Exactly solvable pieces for the mixed-spin (1, 3/2) Heisenberg model on the bond-decorated martini lattice, J = (3/4, −1, −1/2)

Spins 1 (A, C and D sites) and 3/2 (B sites) sit on the infinite martini lattice with an extra site on every bond. Its 2D cell has ten sites (A1 to A3, B, C1 to C3, D1 to D3), and D2(0,1) is D2 shifted by (0,1) cells. Each cell's twelve bonds form three symmetry classes:
class 1, J₁ = 3/4: A1–C1, A1–C3, A2–C1, A2–C2, A3–C2, A3–C3 (making hexagons)
class 2, J₂ = −1: A1–D2, A2–D1, A3–D3 (making dimers)
class 3, J₃ = −1/2: B–D1, B–D2(0,1), B–D3(1,0) (making three-arm stars)
H = Σ J Sᵢ·Sⱼ counts each bond once, with ħ = 1. Bound the ground-state energy per site, e.

Decimal bounds are rounded outwards (lower ones down, upper ones up). Gaps and percentages come from the printed numbers.

Let cₖ be the mean of ⟨S·S⟩ over class k. The classes have 3/5, 3/10 and 3/10 bonds per site, so e = (9/20)c₁ − (3/10)c₂ − (3/20)c₃. An operator inequality on a small piece, averaged over its symmetry copies, constrains c₁, c₂ and c₃ in any state. Minimizing e under such constraints gives a lower bound. A piece's sites are numbered as listed, and a sum of spins shares its letter with its quantum number.

Single bonds allow −2 ≤ c₁, c₂ ≤ 1 for spins 1 and 1 and −5/2 ≤ c₃ ≤ 3/2 for spins 1 and 3/2, so e ≥ −57/40, with the optimum c = (−2, 1, 3/2).

Stars.
(a) On the two-arm star {A1, C1, C3}, K = S₂+S₃ and T = S₁+K give S₁·K = (1/2)T(T+1) − (1/2)K(K+1) − 1, with minimum −3 at (K, T) = (2, 1) (next −2 at (1, 0), then −1 at (1, 1) and (2, 2)). Its two bonds of class 1 give 2c₁ ≥ −3, which the last optimum's −4 violates.
By c₂ ≤ 1, c₃ ≤ 3/2 and (a), e = (3/10)(−c₂) + (3/20)(−c₃) + (9/40)(2c₁) ≥ −3/10 − 9/40 − 27/40 = −6/5, now at c = (−3/2, 1, 3/2).

Trial states give upper bounds.
Put C1, C2 and C3 down and A1, A2, A3, B, D1, D2 and D3 up in every cell. Then 6 of 6, 0 of 3 and 0 of 3 bonds are antiparallel, so c = (−1, 1, 3/2) and e ≤ −39/40 = −0.975.
On each antiparallel bond, with i up and j down, now apply exp(−2iθ SˣᵢSʸⱼ), and write s = sin θ, u = cos θ. These gates commute, and a partner of spin S shortens a site's mean spin by u^(2S). Summing 2S over a site's partners gives m = 4 (A1, A2, A3, C1, C2, C3) and 0 (B, D1, D2, D3). With g = uᵐ⁻¹, a gated bond's ⟨S·S⟩ is multiplied by gᵢgⱼ + s(gᵢ + gⱼ), and any other's by u^(2S) for each partner that its ends don't share:
  c₁ = −u⁶ − 2su³
  c₂ = u⁴
  c₃ = 3/2
At s = 0.2, c ≈ (−1.2610, 0.9216, 1.5) and e ≤ −1.0689.

Each row keeps the pieces above it, except in the last column. Gaps run from the exact fractions above to the −1.0689 of the gated state, relative to its magnitude.
pieces added | inequalities kept for these pieces (the strongest for each left side) | e ≥ | gap | e ≥ from these and single bonds
single bonds | 6 | −1.4250 | 33% | −1.4250
stars | 5 | −1.2000 | 12% | −1.2000
Of the inequalities kept in all rows together, four aren't printed above, as no bound in the table needs them.

So −1.2000 ≤ e ≤ −1.0689. The gated state leaves slack 0.0784 in c₂ ≤ 1, 0 in c₃ ≤ 3/2 and 0.4780 in (a). Multiplied by 3/10, 3/20 and 9/40, that is 18%, 0% and 82% of the gap of 0.1311. With e ≤ −1.0689, the inequalities above force −1.500 ≤ c₁ ≤ −1.208; c₂ ≥ 0.563; c₃ ≥ 0.626. Separable pairs have c₁ ≥ −1, so there are entangled bonds in class 1.